Band gap of a local-pseudopotential model of AlAs in the wurtzite structure

The lattice is hexagonal (P6₃mc), with a = 4.00 Å and c/a = 1.64. In hexagonal axes (120°), a primitive cell has Al at (1/3, 2/3, 0) and (2/3, 1/3, 1/2), and As at (1/3, 2/3, 3/8) and (2/3, 1/3, 7/8). Reciprocal vectors G = (h, j, l) have integer entries, and a position τ has phase G·τ = 2π(hτ₁ + jτ₂ + lτ₃).

In eV, an electron has H = 12.53 |k + G|² + V, where |G|² = h² + hj + j² + (3/4)(la/c)², with no spin–orbit coupling and no cutoff on G. V(G) is the mean of w exp(−iG·τ) over the four atoms' positions τ. The model's form factors w vanish except at these G and their images under symmetry:

G | G² | w of Al | w of As
(1, 0, 0) | 1 | −2.34 | −4.34
(0, 0, 2) | 1.115 | −2.06 | −3.97
(1, 0, 1) | 1.279 | −1.71 | −3.5
(1, 0, 2) | 2.115 | −0.25 | −1.35
(1, 1, 0) | 3 | 0.49 | 0.22
(1, 0, 3) | 3.510 | 0.69 | 0.78
(2, 0, 0) | 4 | 0.81 | 1.07
(1, 1, 2) | 4.115 | 0.82 | 1.09
(2, 0, 1) | 4.279 | 0.81 | 1.08
(0, 0, 4) | 4.462 | 0.79 | 1.06

The lowest eight bands Eₙ(k) are filled. Bound the gap Δ = min E₉(k) − max E₈(k) over the whole zone.

Bounds on V, |k| and the bands are rounded outwards (lower ones down, upper ones up), and scaled squared distances up. Unless stated otherwise, percentages and bounds on Δ come from the printed numbers.

Each species' structure factor gives the Fourier coefficients:

G | count | Σ exp(−iG·τ), Al | Σ exp(−iG·τ), As | V(G)
(1, 0, 0) | 6 | −1 | −1 | 1.67
(0, 0, 2) | 2 | 2 | 2i | −1.03 − 1.985i
(1, 0, 1) | 12 | −1.732i | −1.225 + 1.225i | 1.072 − 0.331i
(1, 0, 2) | 12 | −1 | −i | 0.063 + 0.338i
(1, 1, 0) | 6 | 2 | 2 | 0.355
(1, 0, 3) | 12 | −1.732i | −1.225 − 1.225i | −0.239 − 0.538i
(2, 0, 0) | 6 | −1 | −1 | −0.47
(1, 1, 2) | 12 | 2 | 2i | 0.41 + 0.545i
(2, 0, 1) | 12 | 1.732i | 1.225 − 1.225i | 0.331 + 0.020i
(0, 0, 4) | 2 | 2 | −2 | −0.135

With their counts, the sizes add up to about 56.5, and subdividing the cell proves V ≥ −16.3. Symmetry and time reversal leave 1/24 of the zone, a polyhedron with corners Γ = (0, 0, 0), A = (0, 0, 1/2), M = (1/2, 0, 0), L = (1/2, 0, 1/2), K = (1/3, 1/3, 0) and H = (1/3, 1/3, 1/2). There |k| ≤ 0.635, so beyond a cutoff H ≥ d(G) = 12.53(|G| − 0.635)² − 16.3. Once every d exceeds 13, the Ritz matrix minus Σ V|G⟩⟨G|V/(d − 13) over omitted waves (Schur) is a lower matrix, whose levels below 13 eV are lower bounds. Where a coarse search puts the edges, the two matrices give:

waves | next G² | least d | E₈ at Γ | E₉ at M
55 | 3.51 | 3 | ≤ 9.14, no lower bound | ≤ 11.01, no lower bound
135 | 6.51 | 30 | [8.54, 8.75] | [10.37, 10.51]
263 | 9.51 | 59 | [8.656, 8.688] | [10.4546, 10.4625]
463 | 13.66 | 101 | [8.67408, 8.67442] | [10.45799, 10.45844]

With 463 waves, the main points of the zone have these levels.

k | levels for V = 0 | lower bands, roughly | E₈ | E₉
Γ | 0, 3.49 (×2), 12.53 (×6) | −3.2, −1.6, 2.8, 7.6, 7.6, 8.4, 8.7 | [8.67, 8.68] | [10.71, 10.72]
A | 0.87 (×2), 7.86 (×2), 13.40 (×12) | −2.6, −2.6, 5.1, 5.1, 8.0, 8.0, 8.0 | [8.04, 8.05] | [11.51, 11.52]
M | 3.13 (×2), 6.63 (×4), 9.40 (×2), 12.89 (×4) | −1.7, −1.0, 2.8, 3.7, 5.0, 6.3, 6.5 | [7.63, 7.65] | [10.45, 10.46]
L | 4.01 (×4), 10.27 (×4), 10.99 (×4) | −1.3, −1.3, 2.8, 2.8, 6.8, 6.8, 6.8 | [6.84, 6.85] | [10.77, 10.78]
K | 4.18 (×3), 7.67 (×6) | −1.1, −1.1, 3.4, 3.4, 4.5, 5.9, 5.9 | [6.09, 6.10] | [10.98, 10.99]
H | 5.05 (×6), 12.04 (×6) | −1.1, −1.1, 2.9, 2.9, 5.1, 5.1, 7.2 | [7.18, 7.19] | [11.65, 11.66]

In between, H(k) − 12.53|k|² is affine in k. So on a tetrahedron, the top Ritz value in the centre's eight valence states is convex, and its corner values bound E₈ from above. For E₉, add to the lower matrix a large multiple of the projector on the centre's eight lowest states. That has rank eight, so the least eigenvalue μ is still at most E₉. For any point c, μ − 12.53|k − c|² is concave in k, so its least value at the corners bounds the whole cell. With rounded entries, twelve tetrahedra give E₉ ≥ 9.29:

corners (worst 6 cells) | μ there | c | 12.53 × squared distance to c | least difference
(1/6, 1/6, 1/4), A, L, H | 11.47, 10.27, 9.96, 10.71 | (0.25, 0.05, 0.5) | 0.36, 0.98, 0.66, 1.39 | 9.29
(1/4, 0, 1/4), A, L, (1/6, 1/6, 1/4) | 10.84, 10.40, 9.87, 11.35 | (0.29, 0, 0.5) | 0.24, 1.06, 0.56, 0.50 | 9.31
(1/6, 1/6, 0), M, K, (1/6, 1/6, 1/4) | 12.15, 9.55, 10.49, 11.04 | (0.49, 0.02, 0) | 0.99, 0.01, 0.93, 1.21 | 9.54
(1/6, 1/6, 1/4), M, K, (5/12, 1/6, 1/4) | 11.00, 9.56, 10.43, 11.41 | (0.49, 0.03, 0) | 1.21, 0.01, 0.87, 0.40 | 9.55
(1/6, 1/6, 1/4), M, L, H | 11.53, 9.79, 9.88, 10.66 | (0.48, 0.04, 0.22) | 0.94, 0.19, 0.29, 1.09 | 9.57
(1/4, 0, 1/4), M, L, (1/6, 1/6, 1/4) | 10.77, 10.25, 9.82, 11.49 | (0.5, 0, 0.37) | 0.84, 0.48, 0.06, 1.10 | 9.76

Conversely, E₈ ≥ 8.67408 at Γ and E₉ ≤ 10.45844 at M, so Δ ≤ 1.78436. The slack is the distance to that, as a share of its size. Now bisect the worst cell repeatedly, each half keeping its parent's bound if that is better. Here the corner values and distances aren't rounded.

tetrahedra | max E₈ ≤ | min E₉ ≥ | Δ ≥ | slack | time
3 + 3 | 11.79 | 8.49 | −3.30 | 285% | 2.7 s
12 + 12 | 10.00 | 9.30 | −0.70 | 139% | 14 s
50 + 50 | 8.86 | 10.12 | 1.26 | 29% | 51 s
200 + 200 | 8.6749 | 10.4577 | 1.7828 | 0.087% | 170 s

So 1.7828 ≤ Δ ≤ 1.78436 eV in this model. Before rounding, the cutoff's uncertainty in the two levels behind the upper bound makes up 56% of this interval. Discarding the cells whose bounds rule them out puts the maximum within 0.08 of Γ, up to symmetry. The direct gap at Γ is at least 10.71132 − 8.67442 = 2.03690.

Measured from E₈ at Γ, band 9 at three of these points depends on the six shells with the largest sums of |V(G)|² as follows.

w set to 0 at | Γ | M | L
no shell | [2.03, 2.05] | [1.77, 1.79] | [2.09, 2.11]
G² = 1 | [0.44, 0.45] | [−0.71, −0.70] | [−0.76, −0.75]
G² = 1.115 | [0.43, 0.44] | [0.30, 0.31] | [−0.38, −0.36]
G² = 1.279 | [0.94, 0.95] | [0.32, 0.33] | [0.98, 0.99]
G² = 2.115 | [1.78, 1.79] | [1.39, 1.40] | [1.92, 1.93]
G² = 3.510 | [0.95, 0.96] | [1.06, 1.07] | [1.01, 1.02]
G² = 4.115 | [0.72, 0.73] | [1.01, 1.02] | [1.14, 1.15]